Exact dimer ground states of a spin-(1, 1, ½, ½) chain with two dimers per cell

Each cell n ∈ ℤ has spins aₙ, bₙ, cₙ and dₙ of lengths 1, 1, ½ and ½ (ħ = 1), in that order. With Tₙ = aₙ + bₙ and Uₙ = cₙ + dₙ,

H = D + λV, D = Σₙ [0.5 Tₙ² + Uₙ²], V = Σₙ [cₙ·Tₙ₊₁ + dₙ·Tₙ₊₁ + 2 aₙ·Uₙ + bₙ₊₁·Uₙ].

Singlets on these dimers have energy 0. Bracket the range −λ₋ ≤ λ ≤ λ₊ in which no state is lower.

Bounds are rounded outwards (lower ones down, upper ones up), but values after ≈ are rounded to the nearest. Percentages come from the printed bounds.

If C is a spin, or a sum of spins, outside a dimer of total spin T, and has length at most ℓ, then −r T²/2 ≤ C·T ≤ ℓ T²/2, with r = 1 for ℓ = ½ and ℓ + 1 otherwise, the triplet being the worst case. H ≥ 0 as long as each dimer's term in D pays for its terms in λV.

For λ > 0, the terms of V, grouped by dimer, obey (cₙ₋₁ + dₙ₋₁)·Tₙ ≥ −2 Tₙ²/2 and (aₙ + bₙ₊₁)·Uₙ + aₙ·Uₙ ≥ −(3 + 2) Uₙ²/2, so λ₊ ≥ 2/5. H is also the sum of the translates of

(1/6) T₁² + (1/3) T₂² + U₁² + λ[c₁·T₂ + d₁·T₂ + 2 a₁·U₁ + b₂·U₁],

which on a₁…b₂ first turns negative at |λ| = 0.5127 for total spin 0, 0.511996 for 1, 0.6145 for 2 and 0.7198 for 3 (and no sooner for any other), so λ₊ ≥ 0.511.

Any state with ⟨λV⟩ < 0 wins once |λ| > ⟨D⟩/|⟨V⟩|. Trial states that gained little or nothing are left out. As a product state that repeats every two cells, couple b₁ + c₁ (spin 3/2) with a₁ to total spin ½, pointing up, so that ⟨a₁·b₁⟩ = −5/3, ⟨a₁·c₁⟩ = −5/6, ⟨bᶻ₁⟩ = 5/9, ⟨cᶻ₁⟩ = 5/18 and ⟨aᶻ₁⟩ = −1/3; couple b₂ with d₁ to total spin ½, pointing down, so that ⟨d₁·b₂⟩ = −1, ⟨bᶻ₂⟩ = −2/3 and ⟨dᶻ₁⟩ = 1/6; couple a₂ with c₂ + d₂ (spin 1) to a singlet, so that, for example, ⟨a₂·c₂⟩ = −1. Per cell this has ⟨D⟩ = 80/27 and ⟨V⟩ = −110/27, so λ₊ ≤ 8/11 ≈ 0.7273. The best state of a finite run, with singlets elsewhere, gives λ₊ ≤ 0.6288 on a₁…b₂ (total spin 1) and 0.6122 on a₁…d₂ (0). Matrix-product states of bond dimension χ give λ₊ ≤ 2.8833/4.9734 ≤ 0.5798 (χ = 4), 2.7003/5.1443 ≤ 0.525 (χ = 8) and 2.6862/5.1304 ≤ 0.5236 (χ = 16). The shares printed above for a₁…b₂ are rounded, so its optimized bound below is higher. Sharing each term among its copies in a cluster, equally or optimally, gives these lower bounds on λ₊:

best cluster tried of each length | equal shares | optimized | short of 0.5236 by | time
a₁…b₂ | 0.500 | 0.512 | 2.2% | 0.05 s
d₁…b₃ | 0.500 | 0.512 | 2.2% | 0.08 s
a₁…d₂ | 0.413 | 0.5137 | 1.9% | 0.2 s
d₁…d₃ | 0.429 | 0.5154 | 1.6% | 0.7 s
c₁…d₃ | 0.460 | 0.5186 | 0.95% | 4 s

So 0.5186 ≤ λ₊ ≤ 0.5236. The lower bound comes from the row c₁…d₃, and the upper from the state with χ = 16, by separate certificates that are not printed.

For λ < 0, the terms of −V, grouped by dimer, obey −(cₙ₋₁ + dₙ₋₁)·Tₙ ≥ −Tₙ²/2 and −(aₙ + bₙ₊₁)·Uₙ − aₙ·Uₙ ≥ −(2 + 1) Uₙ²/2, so λ₋ ≥ 2/3. H is also the sum of the translates of

0.5 T₂² + 0.25 U₁² + 0.75 U₂² + λ[c₁·T₂ + d₁·T₂ + 2 a₂·U₂ + b₂·U₁],

which on c₁…d₂ first turns negative at |λ| = 0.9149 for total spin 0, 0.8774 for 1, 0.8467 for 2 and 0.8810 for 3 (and no sooner for any other), so λ₋ ≥ 0.846.

As a product state that repeats every cell, point a₁, b₁, c₁, d₁ up. Per cell this has ⟨D⟩ = 5 and ⟨V⟩ = 5, so λ₋ ≤ 1. Finite runs give λ₋ ≤ 0.9565 on a₁…b₂ (total spin 2). Matrix-product states give λ₋ ≤ 4.0674/4.2955 ≤ 0.9469 (χ = 1), 3.4269/3.8432 ≤ 0.8917 (χ = 4), 2.8715/3.3108 ≤ 0.8674 (χ = 8) and 2.7757/3.2154 ≤ 0.8633 (χ = 16). Clusters give these lower bounds on λ₋:

best cluster tried of each length | equal shares | optimized | short of 0.8633 by | time
c₁…d₂ | 0.6929 | 0.846 | 2.0% | 0.03 s
b₁…d₂ | 0.6929 | 0.846 | 2.0% | 0.05 s
c₁…b₃ | 0.558 | 0.850 | 1.5% | 0.2 s
c₁…c₃ | 0.558 | 0.850 | 1.5% | 0.6 s
c₁…d₃ | 0.721 | 0.8559 | 0.86% | 3 s

So 0.8559 ≤ λ₋ ≤ 0.8633. The lower bound comes from the row c₁…d₃, and the upper from the state with χ = 16, by separate certificates that are not printed.